The Neumann gap of a polyomino of 23 squares

· · · · A · · ·
· · · · B C D ·
· · · E F · · ·
· · G H I J K ·
L M N O · P Q R
· S T U · · · ·
· · · V W · · ·

With ∂ψ/∂n = 0 on the boundary of these 23 unit squares, the continuum −∇² has λ₁ = 0. Bound λ₂. Where does the comparison with a graph lose?

Bounds are rounded outwards (lower ones down, upper ones up). Widths come from the printed bounds.

Let m be the mean of ψ on a square. Over adjacent pairs, Σ(m − m′)² ≤ ∫|∇ψ|², and the variance within the squares is at most ∫|∇ψ|²/π². Adding the variances between and within them gives 1/λ₂ ≤ 1/a + 1/π², where a is the gap of the squares' graph Laplacian.

Dropping FI, NO, PQ, ST and TU leaves a tree. Join every pair of squares by its path. By Cauchy–Schwarz, 23/a is at most the largest total length of the paths through one link.

link | smaller side | sizes | each side's summed distances to it | total length
EH | ABCDEF | 6, 17 | 13, 45 | 6×17 + 17×13 + 6×45 = 593
HI | IJKPQR | 6, 17 | 12, 46 | 6×17 + 17×12 + 6×46 = 582
GH | GLMNST | 6, 17 | 11, 47 | 6×17 + 17×11 + 6×47 = 571
EF | ABCDF | 5, 18 | 8, 62 | 5×18 + 18×8 + 5×62 = 544
IJ | JKPQR | 5, 18 | 7, 63 | 5×18 + 18×7 + 5×63 = 531
GN | LMNST | 5, 18 | 6, 64 | 5×18 + 18×6 + 5×64 = 518
BF | ABCD | 4, 19 | 4, 80 | 4×19 + 19×4 + 4×80 = 472
HO | OUVW | 4, 19 | 6, 54 | 4×19 + 19×6 + 4×54 = 406
JK | KQR | 3, 20 | 3, 82 | 3×20 + 20×3 + 3×82 = 366
MN | LMS | 3, 20 | 2, 83 | 3×20 + 20×2 + 3×83 = 349
OU | UVW | 3, 20 | 3, 73 | 3×20 + 20×3 + 3×73 = 339
KQ | QR | 2, 21 | 1, 102 | 2×21 + 21×1 + 2×102 = 267
BC | CD | 2, 21 | 1, 100 | 2×21 + 21×1 + 2×100 = 263
UV | VW | 2, 21 | 1, 93 | 2×21 + 21×1 + 2×93 = 249
QR | R | 1, 22 | 0, 123 | 22 + 123 = 145
CD | D | 1, 22 | 0, 121 | 22 + 121 = 143
VW | W | 1, 22 | 0, 114 | 22 + 114 = 136
LM | L | 1, 22 | 0, 104 | 22 + 104 = 126
MS | S | 1, 22 | 0, 104 | 22 + 104 = 126
AB | A | 1, 22 | 0, 102 | 22 + 102 = 124
JP | P | 1, 22 | 0, 87 | 22 + 87 = 109
NT | T | 1, 22 | 0, 87 | 22 + 87 = 109

So a ≥ 23/593 and λ₂ ≥ 0.0386. The full Laplacian has the diagonal (1, 3, 2, 1, 2, 3, 2, 4, 3, 3, 2, 1, 3, 4, 3, 2, 3, 1, 2, 3, 3, 2, 1). With 0.0878 taken off it, the pivots are 0.912, 1.82, 1.36, 0.178, 1.91, 0.695, 1.91, 2.47, 0.233, −1.38, 2.64, 0.912, 1.82, 3.47, 5.20, 1.77, 1.70, 0.326, 1.23, 1.26, 1.23, 1.10, 0.00026. Only J's is negative, so a > 0.0878 and λ₂ ≥ 0.0870. From above, try a bilinear ψ with these corner values:

  ·   ·   ·   ·  12  12   ·   ·   ·
  ·   ·   ·   ·  11  12  13  14   ·
  ·   ·   ·   3   7  10  13  14   ·
  ·   ·  −8  −2   4   9  16  18   ·
−18 −17 −12  −8  −2  12  17  19  21
−18 −17 −15 −13 −13  17  18  20  21
  · −17 −16 −17 −19 −21   ·   ·   ·
  ·   ·   · −19 −20 −20   ·   ·   ·

Summed from A to W, ∫|∇ψ|² = (4 + 82 + 34 + 6 + 250 + 124 + 304 + 432 + 636 + 244 + 30 + 6 + 96 + 154 + 474 + 124 + 30 + 16 + 16 + 48 + 160 + 28 + 10)/6 = 1654/3, ∫ψ² = (4972 + 3640 + 5200 + 6564 + 448 + 2086 + 2176 + 360 + 1488 + 6682 + 11040 + 11028 + 8418 + 5260 + 3144 + 9274 + 12336 + 14770 + 9514 + 8394 + 8728 + 12670 + 14404)/36 = 40649/9 and ∫ψ = 1/4. Without its mean, ψ gives λ₂ ≤ 0.123. On triangles of diameter h, Crouzeix–Raviart elements with Liu's correction, and conforming linear ones, give these lower and upper bounds:

h | edges | lower | upper | width/upper | time
1 | 157 | 0.095 | 0.124 | 23% | 10 ms
1/2 | 590 | 0.103 | 0.115 | 10% | 30 ms
1/4 | 2284 | 0.1064 | 0.1109 | 4.1% | 60 ms
1/8 | 8984 | 0.1077 | 0.1095 | 1.6% | 0.4 s (also bounding λ₃ to λ₆)

Test each step on an accurate normalized trial state, of energy 0.1086 (uncertified). Its Σ(m − m′)² is 0.08845, which is 81% of that energy. Its means carry 99.2% of the norm, and their Rayleigh quotient on the graph is 0.0892, against a ≈ 0.0878. The largest jumps in m are 0.12 at HI, 0.11 at IJ, 0.11 at HO and 0.084 at OU.